Is there a gap in a weighted Motzkin chain?

Each site of an infinite chain has the states |0⟩, |u⟩, |d⟩, and H = Σhᵢ, where hᵢ acts on 2 consecutive sites as P₁ + P₂ + P₃, with orthogonal projectors on
P₁: |0u⟩ − 2|u0⟩
P₂: 2|d0⟩ − 3|0d⟩
P₃: |00⟩ − 4|ud⟩
Bound Δ, the infimum of the positive spectrum over all finite defects and domain walls between zero-energy states.

Lower bounds on the levels εₘ are rounded down.

The moves conserve the count N(u) − N(d). Up to period 3, the repeating patterns on which no term acts are u and d.

Upper bounds. H maps a finite defect in such patterns only to other shapes and positions of it, and any positive level among these is at least Δ (z is the Bloch phase per step, tried at ±1). A search of hundreds of defects for low levels gave these examples:
- …uuu 0 uuu… only hops, in steps of 1. On it 5H = 5 − 2z − 2z⁻¹. At z = 1 this is 1/5.
- …ddd 0 ddd… only hops, in steps of 1. On it 13H = 13 − 6z − 6z⁻¹. At z = 1 this is 1/13.

On 3 sites, h₁+h₂ splits the strings on which it acts into connected classes:
000 0ud u0d ud0: [[130,−260,0,−260], [−260,1261,−442,0], [0,−442,1649,−510], [−260,0,−510,1380]]/1105, characteristic polynomial 18785x⁴ − 75140x³ + 93265x² − 36250x + 16, eigenvalues 0.000442, 0.810, 1.19, 2.00
00u 0u0 u00 uud udu: [[22,−34,0,0,−20], [−34,85,−34,0,0], [0,−34,73,−20,0], [0,0,−20,80,0], [−20,0,0,0,80]]/85, characteristic polynomial x(7225x⁴ − 28900x³ + 41769x² − 25738x + 5648), eigenvalues 0, 0.535, 0.949, 1.05, 1.47
00d 0d0 udd d00 dud: [[166,−102,−52,0,0], [−102,221,0,−102,0], [−52,0,208,0,0], [0,−102,0,81,−52], [0,0,0,−52,208]]/221, eigenvalues 0, 0.481, 0.948, 1.05, 1.52
0uu u0u uu0: [[1,−2,0], [−2,5,−2], [0,−2,4]]/5, eigenvalues 0, 3/5, 7/5
0du d0u du0: [[45,−30,0], [−30,33,−26], [0,−26,52]]/65, characteristic polynomial x(65x² − 130x + 61), eigenvalues 0, (65 − 2√65)/65, (65 + 2√65)/65
0dd d0d dd0: [[9,−6,0], [−6,13,−6], [0,−6,4]]/13, eigenvalues 0, 7/13, 19/13

Lower bounds. Let εₘ be the least nonzero level of m consecutive terms with open ends. Terms more than 1 apart commute, so their products are ≥ 0, and ‖h‖ ≤ 1. Squaring the block and adding its translates, as Knabe did, then gives Δ ≥ (mεₘ − 1)/(m − 1), which no length below makes positive. A semidefinite program also looks for a γ for which H² − γH splits into positive m-term pieces and positive distant products, so Δ ≥ γ.
m | largest matrix | εₘ ≥ | in the class of | unknowns in the program | γ | seconds
2 | 5 | 0.000441 | 000 | 3 | fails (≈ −0.37) | 0.02
3 | 12 | 0.000289 | 000d | 39 | fails (≈ −0.046) | 0.04
4 | 30 | 0.000232 | 000du | 333 | fails (≈ −0.0080) | 0.1
5 | 76 | 0.000194 | 000ddu | 2550 | fails (≈ −0.00068) | 5
6 | 196 | 0.000180 | 000dddu | – | not run | 0.2

So Δ ≤ 1/13, and none of these lower bounds is positive.